Exactly solvable pieces for the spin-2 Heisenberg model on a bond-depleted checkerboard lattice, J = (1, 1/2)

Spins 2 sit on an infinite checkerboard lattice with 1/2 of its bonds removed. Its 2D cell has four sites (A1, A2, B1, B2), and B1(−1,−1) is B1 shifted by (−1,−1) cells. Each cell's six bonds form two symmetry classes:
class 1, J₁ = 1: A1–B1, A1–B1(−1,−1), A2–B2, A2–B2(1,−1) (making chains)
class 2, J₂ = 1/2: A1–A2, A1–A2(0,1) (making chains)
H = Σ J Sᵢ·Sⱼ counts each bond once, with ħ = 1. Bound the ground-state energy per site, e.

Decimal bounds are rounded outwards (lower ones down, upper ones up). Gaps and percentages come from the printed numbers.

Let cₖ be the mean of ⟨S·S⟩ over class k. The classes have 1 and 1/2 bonds per site, so e = c₁ + (1/4)c₂. An operator inequality on a small piece, averaged over its symmetry copies, constrains c₁ and c₂ in any state. Minimizing e under such constraints gives a lower bound. A piece's sites are numbered as listed, and a sum of spins shares its letter with its quantum number.

Single bonds allow −6 ≤ c₁, c₂ ≤ 4, so e ≥ −15/2, with the optimum c = (−6, −6).

Stars.
(a) On the two-arm star {A1, B1, B1(−1,−1)}, K = S₂+S₃ and T = S₁+K give S₁·K = (1/2)T(T+1) − (1/2)K(K+1) − 3, with minimum −10 at (K, T) = (4, 2) (next −8 at (3, 1), then −7 at (4, 3)). Its two bonds of class 1 give 2c₁ ≥ −10, which the last optimum's −12 violates.
(b) On the three-arm star {A1, A2, B1, B1(−1,−1)}, K = S₂+S₃+S₄ and T = S₁+K give S₁·K = (1/2)T(T+1) − (1/2)K(K+1) − 3, with minimum −14 at (K, T) = (6, 4) (next −12 at (5, 3), then −10 at (4, 2)). Its bonds 1–3, 1–4 (class 1) and 1–2 (class 2) give 2c₁ + c₂ ≥ −14, which the last optimum's −18 violates.
By (a) and (b), e = (1/4)(2c₁) + (1/4)(2c₁ + c₂) ≥ −5/2 − 7/2 = −6, now at c = (−5, −4).

Trial states give upper bounds.
Put A2 and B1 down and A1 and B2 up in every cell. Then 4 of 4 and 2 of 2 bonds are antiparallel, so c = (−4, −4) and e ≤ −5.
On each antiparallel bond of class 1, with i up and j down, now apply exp(−2iθ SˣᵢSʸⱼ), and write s = sin θ, u = cos θ. These gates commute, and a partner of spin S shortens a site's mean spin by u^(2S). Summing 2S over a site's partners gives m = 8. With g = uᵐ⁻¹, a gated bond's ⟨S·S⟩ is multiplied by gᵢgⱼ + s(gᵢ + gⱼ), and any other's by u^(2S) for each partner that its ends don't share:
  c₁ = −4u¹⁴ − 8su⁷
  c₂ = −4u¹⁶
At s = 0.11, c ≈ (−4.5165, −3.6288) and e ≤ −5.4237.

Each row keeps the pieces above it, except in the last column. Gaps run from the exact fractions above to the −5.4237 of the gated state, relative to its magnitude.
pieces added | inequalities kept for these pieces (the strongest for each left side) | e ≥ | gap | e ≥ from these and single bonds
single bonds | 4 | −7.5000 | 38% | −7.5000
stars | 5 | −6.0000 | 11% | −6.0000
Of the inequalities kept in all rows together, three aren't printed above, as no bound in the table needs them.

So −6.0000 ≤ e ≤ −5.4237. The gated state leaves slack 0.9670 in (a) and 1.3382 in (b). Multiplied by 1/4 and 1/4, that is 42% and 58% of the gap of 0.5763. With e ≤ −5.4237, the inequalities above force −5.000 ≤ c₁ ≤ −3.923; c₂ ≤ −1.694.